48 particles with the screened vortex repulsion K₀(2r) in a periodic 2D cell

48 identical classical particles lie in a periodic cell of area 48, which is a 1 : 3 rectangle. They and their images interact by v(r) = K₀(2r). Enclose e₀, the least value of the energy per particle e.

Bounds, including those on the frustration, are rounded outwards (lower ones down, upper ones up). Gaps come from the printed bounds.

The edges are 4, 12, and the wave exp(2πik·x) with indices (n₁ n₂) has k² = q/144, where q = 9n₁² + n₂². Take Ewald's split v = s + w with s = ∫ exp(−τr²) exp(−1/τ) dτ/(2τ) over τ > π, and let a hat denote the Fourier transform. Then e = b + ½ Σ s(r) + ½ Σ m ŵ(k). The first sum is over a particle's partners and images, averaged over particles, and the second over k ≠ 0, with m = |Σ exp(2πik·x)|²/2304. The constant is b = [ŵ(0) − w(0)]/2 = 0.35573487. Both sums are nonnegative, so e₀ ≥ 0.3557.

A Bravais lattice fits if its reciprocal basis has integer indices with determinant ±48. The best found are:
basis | q | first three r (partners) | ½ Σ s | ½ Σ m ŵ | e, at most
(4 4) (3 −9) | 160, 162 | 1.054 (2), 1.061 (2), 1.112 (2) | 0.0069398 | 0.0074486 | 0.3701233
(4 0) (2 12) | 144, 180 | 1 (2), 1.118 (4), 1.803 (4) | 0.007365 | 0.007921 | 0.371021
(0 12) (4 5) | 144, 169 | 1 (2), 1.083 (2), 1.158 (2) | 0.00745 | 0.00801 | 0.37120
(4 −2) (2 11) | 148, 157 | 1.014 (2), 1.044 (2), 1.193 (2) | 0.00752 | 0.00810 | 0.37136
None of 304 numerical descents beats the first.

Following Delsarte and Yudin, move a function g(x) = Σ g_k cos(2πk·x)/48 from the first sum to the second. Both stay nonnegative if g lies below s summed over images and g_k ≥ −ŵ(k), and the bound rises by [g₀ − g(0)]/2. Linear programs find g, and Taylor bounds on boxes prove the inequality. Gaps are relative to the 0.0144 between b and the upper bound. Unused waves have g_k = 0, so their ½ Σ m ŵ is dropped, which is listed for the best trial on the same scale. The relaxed (dual) optimum can give an unused wave an impossible m ≤ −0.002, and the first with k² < 5.5 is named.
q up to | waves | lower bound | gap | dropped | violated | seconds
45 | 52 | 0.3568 | 93% | 52% | m(0 7) = −0.29 | 0.3
90 | 100 | 0.36087 | 64% | 52% | m(3 4) = −0.37 | 0.4
160 | 172 | 0.36292 | 50% | 32% | m(3 10) = −0.14 | 0.96
313 | 324 | 0.369955 | 1.2% | under 0.1% | m(0 18) = −0.026 | 0.9 (second of two passes)
481 | 512 | 0.3701184 | 0.034% | under 0.1% | m(0 22) = −0.017 | 3.0 (second of two passes)
724 | 752 | 0.3701210 | 0.016% | under 0.1% | m(0 27) = −0.015 | 12
So 0.3701210 ≤ e₀ ≤ 0.3701233. The smallest gaps also reflect the solver's tolerance, which tightens from row to row.

Some waves of the best certificate, with m averaged over those related by symmetry (uncertified; 0 means zero within the solvers' tolerance):
indices | number | q | k | ŵ | ŵ + g_k | m, relaxed | m, trial
(0 1) | 2 | 1 | 0.083 | 1.05 | 1.06 | 0 | 0
(0 2) | 2 | 4 | 0.167 | 0.822 | 0.832 | 0 | 0
(0 3) | 2 | 9 | 0.250 | 0.581 | 0.588 | 0 | 0
(2 10) | 4 | 136 | 0.972 | 0.00570 | 0.00082 | 0 | 0
(0 12) | 2 | 144 | 1.000 | 0.00454 | 0 | 0.00054 | 0
(4 0) | 2 | 144 | 1.000 | 0.00454 | 2.0×10⁻⁹ | 0 | 0
(3 8) | 4 | 145 | 1.003 | 0.00442 | 0.00022 | 0 | 0
(4 1) | 4 | 145 | 1.003 | 0.00442 | 0 | 0.00093 | 0
(4 2) | 4 | 148 | 1.014 | 0.00406 | 3.9×10⁻⁷ | 0 | 0
(1 12) | 4 | 153 | 1.031 | 0.00353 | 0 | 0.0088 | 0
(4 3) | 4 | 153 | 1.031 | 0.00353 | 0 | 0.011 | 0
(2 11) | 4 | 157 | 1.044 | 0.00316 | 0 | 0.0090 | 0
(4 4) | 4 | 160 | 1.054 | 0.00291 | 0 | 0.46 | 0.50
(3 9) | 4 | 162 | 1.061 | 0.00275 | 0 | 0.48 | 0.50
(0 13) | 2 | 169 | 1.083 | 0.00227 | 0 | 0.027 | 0
(4 5) | 4 | 169 | 1.083 | 0.00227 | 0 | 0.012 | 0
(1 13) | 4 | 178 | 1.112 | 0.00178 | 0 | 0.47 | 0.50
(2 12) | 4 | 180 | 1.118 | 0.00169 | 0 | 0.0032 | 0
(4 6) | 4 | 180 | 1.118 | 0.00169 | 0 | 0.022 | 0
(3 10) | 4 | 181 | 1.121 | 0.00164 | 1.9×10⁻⁵ | 0 | 0

The infinite triangular crystal has e = 0.3699383. This cell provably frustrates it, by between 0.000182 and 0.000185 per particle.